A ring of 15 squares around 2/5 of a flux quantum

· · · A ·
B C D E F
G ○ H I ·
J K L M ·
· · N O ·

A flux f = 2/5 threads the hole ○, and the lettered unit squares are field-free, with Neumann walls. Bound the lowest eigenvalue λ₁ of the continuum magnetic Laplacian.

Bounds, including those on the difference between two levels, are rounded outwards (lower ones down, upper ones up). Gaps and that difference come from the printed bounds.

For an upper bound, let ψ have constant modulus, and let its phase change only across the strips from the hole to the outside: C, G and K of length 1; HI of length 2. They add like resistors, to Σ1/length = 7/2, so λ₁ ≤ (4π/5)²/(15×7/2) ≤ 0.121.

From below, split ψ into its means on the squares and a remainder, which costs at least π². That gives 1/λ₁ ≤ 1/a + 1/π², where a is the lowest level of the squares' graph Laplacian, with the phase 4π/5 on JK. Less 0.0458, that matrix has these Gaussian pivots:

square | neighbours | diagonal | pivot
A | E | 0.9542 | 0.954
B | C G | 1.9542 | 1.954
C | B D | 1.9542 | 1.442
D | C E H | 2.9542 | 2.261
E | A D F I | 3.9542 | 2.464
F | E | 0.9542 | 0.548
G | B J | 1.9542 | 1.188
H | D I L | 2.9542 | 2.338
I | E H M | 2.9542 | 1.479
J | G K | 1.9542 | 1.075
K | J L | 1.9542 | 1.024
L | H K M N | 3.9542 | 2.509
M | I L O | 2.9542 | 1.548
N | L O | 1.9542 | 1.375
O | M N | 1.9542 | 0.00092

All 15 are positive, so a > 0.0458 and λ₁ ≥ 0.0455. On Crouzeix–Raviart triangles of diameter h:

h | edges | Liu's bound | linear Ritz | gap/Ritz | time
1 | 102 | 0.0513 | 0.0669 | 23% | 10 ms
1/2 | 384 | 0.0550 | 0.0612 | 10% | 20 ms
1/4 | 1488 | 0.0566 | 0.0592 | 4.4% | 50 ms
1/8 | 5856 | 0.05735 | 0.05833 | 1.7% | 0.2 s

Given Liu's bound on a higher level, Lehmann–Goerisch with quartic elements encloses two.

f | graph bound | given | λ₁ | λ₂ | strips' bound
1/16 | 0.00139 | λ₃ ≥ 0.439 | 0.001782 to 0.001783 | 0.3486 to 0.3487 | π²/3360 ≤ 0.00294
1/8 | 0.00554 | λ₃ ≥ 0.451 | 0.007049 to 0.007051 | 0.3297 to 0.3299 | π²/840 ≤ 0.0118
1/4 | 0.0210 | λ₃ ≥ 0.477 | 0.02675 to 0.02677 | 0.2799 to 0.2800 | π²/210 ≤ 0.0470
3/8 | 0.0418 | λ₃ ≥ 0.494 | 0.05304 to 0.05305 | 0.2320 to 0.2321 | 3π²/280 ≤ 0.106
2/5 | 0.0455 | λ₃ ≥ 0.496 | 0.05782 to 0.05783 | 0.2245 to 0.2246 | 32π²/2625 ≤ 0.121
7/16 | 0.0502 | λ₃ ≥ 0.499 | 0.06370 to 0.06372 | 0.2156 to 0.2157 | 7π²/480 ≤ 0.144
1/2 | 0.0537 | λ₃ ≥ 0.5 | 0.06797 to 0.06798 | 0.2094 to 0.2095 | 2π²/105 ≤ 0.188

At f = 1/2 they avoid crossing by 0.141 to 0.142, and the lower quartic state has these probabilities, in percent and uncertified:

   ·    ·    · 10.8    ·
 0.7  3.0  7.0  9.9 11.2
 0.2    ○  7.7  9.4    ·
 1.2  3.8  7.6  9.3    ·
   ·    ·  8.7  9.5    ·